Four neutrons in the 0i13/2 shell with an attraction in J = 12 pairs alone: bounds on the lowest I = 2 level

Four neutrons occupy one j = 13/2 orbit, a finite basis of 14 states. In MeV,
H = −n₁₂,
where n_J counts the pairs of angular momentum J = 0, 2, …, 12. The lowest level thus has as many J = 12 pairs as its quantum numbers permit. Bound E, the lowest of the four levels with total spin I = 2.

After allowing for any numerical error, bounds are rounded outwards (lower ones down, upper ones up), and the certificate's collected terms down. Gaps and percentages come from the printed numbers.

⟨H⟩ depends only on the mean n_J ≥ 0, so minimizing it under any conditions that every state obeys bounds E from below. There are 4·3/2 = 6 pairs, so E ≥ 6·(−1) = −6. Written as a sum over pairs, I² fixes X = 6 n₂ + 20 n₄ + 42 n₆ + 72 n₈ + 110 n₁₀ + 156 n₁₂ at I(I + 1) + 4·2·j(j + 1) = 6 + 390 = 396. These sum rules give −2.539, at n₀ = 45/13 and n₁₂ = 33/13.

The square of the rank-k multipole operator (k = 2, …, 13) can't be negative. Recoupled into pairs, it is G_k = 4 + 2 Σ R_k(J) n_J ≥ 0, with R_k(J) = −14{13/2 13/2 J; 13/2 13/2 k} (a 6j symbol). With v particles unpaired (the seniority), the quasi-spin Casimir gives n₀ = (4 − v)(12 − v)/28. The levels divide into 1 with v = 2 and 3 with v = 4, so n₀ ≤ 5/7.

Of these 13 inequalities the minimum violates seven. Each step imposes the violated one that raises the bound most. Only the closest runners-up are named, and bounds come from the unrounded minima.
1. G₃ = 4 − (48620 n₀ + 31603 n₂ + 2105 n₄ − 19994 n₆ − 16654 n₈ + 10725 n₁₀ + 17303 n₁₂)/24310 is −4.73 there. Imposing G₃ ≥ 0 gives E ≥ −2.208, at n₂ ≈ 1.73, n₄ ≈ 2.06 and n₁₂ ≈ 2.21. In its place, G₁₃ (which was −2.9) would give −2.311, G₅ (which was −5.0) would give −2.414 and n₀ ≤ 5/7 would give −2.429.
Now all 13 hold. For a certificate, subtract the conditions with rounded multipliers, collect terms, and give all 6 pairs the lowest coefficient:
H ≥ H − 0.0806 G₃ + 0.00698 (X − 396)
≥ −3.0865 + 0.1612 n₀ + 0.1466 n₂ + 0.1465 n₄ + 0.2268 n₆ + 0.4473 n₈ + 0.8033 n₁₀ + 0.1462 n₁₂
≥ −3.0865 + 6·0.1462 ≥ −2.210. The unrounded certificate, which isn't printed, proves the stronger −2.208.
Leaving out one group at a time, the linear program falls to −2.429 without the odd-rank G_k, and can spare seniority or the even-rank G_k.

Trial states in this sector bound E from above. The one of seniority 2, with n_J ≈ 0.71, 1.12, 0.74, 0.73, 0.58, 0.62, 1.50, gives E ≤ −1.499. One of greatest G₂, with n_J ≈ 0.53, 0.90, 1.49, 0.96, 0.12, 0.01, 1.99, gives E ≤ −1.993. The best I = 2 vector in 53 determinants (40 ms), with n_J ≈ 0.50, 0.87, 1.55, 0.99, 0.08, 0.0009, 2.00, gives E ≤ −1.999. The best vector's excess of 0.211 MeV over −2.210 comes from the certificate's terms (multiplier times value in the unrounded state), led by 0.0806·1.18 for G₃ (45%), 0.0806·0.991 for n₆ (38%), 0.3011·0.0833 for n₈ (12%) and 0.015·0.499 for n₀ (4%).

For O of the form a†a†a† (T1) or a†a†a (T2), the three-body terms of O†O + OO† ≥ 0 cancel, which leaves 34 matrix conditions on the n_J, of size ≤ 7. Step 1 violates ten, above all T2 at rank 19/2. That one implies −52 n₀ − 37 n₂ + 99 n₆ + 85 n₈ + 47 n₁₀ − 4 n₁₂ ≥ 0, where step 1 has −73, and this cut alone gives −2.124. With all 34, a minimum (uncertified) has n_J ≈ 0.71, 0.65, 1.78, 0.78, 0.00, 0.00, 2.08.
conditions | E ≥ | gap | time
sum rules | −2.539 | 54% | <1 ms
linear program | −2.208 | 21% | 1 ms
+ T1 | −2.208 | 21% | 20 ms
+ T2 | −2.076 | 7.7% | 60 ms
Gaps to the upper bound are shares of the 1 MeV spread of the pair energies. So −2.076 ≤ E ≤ −1.999 MeV, with the lower bound from the T2 row, whose own certificate isn't printed.

Nearby spins have these numbers of levels, two lower bounds and upper bound.
I | levels | linear program | + T1, T2 | E ≤
0 | 2 | −2.17 | −2.04 | −2.00
2 | 4 | −2.21 | −2.08 | −1.99
3 | 1 | −2.25 | −2.11 | −0.99
4 | 5 | −2.31 | −2.18 | −2.00
5 | 3 | −2.38 | −2.24 | −1.01
6 | 5 | −2.46 | −2.32 | −2.00
7 | 3 | −2.56 | −2.38 | −1.17
8 | 6 | −2.67 | −2.44 | −2.00
A further trial vector, of unrestricted spin, puts the ground state at or below −3.72. Run on all 19 possible spins, listed or not, the linear program leaves 15 ≤ I ≤ 20 for it, the least bound among the rest being −3.64 at I = 14. Adding T1 and T2 proves that I = 20, the least bound among the rest being −3.64 at I = 14, where only the linear program was run.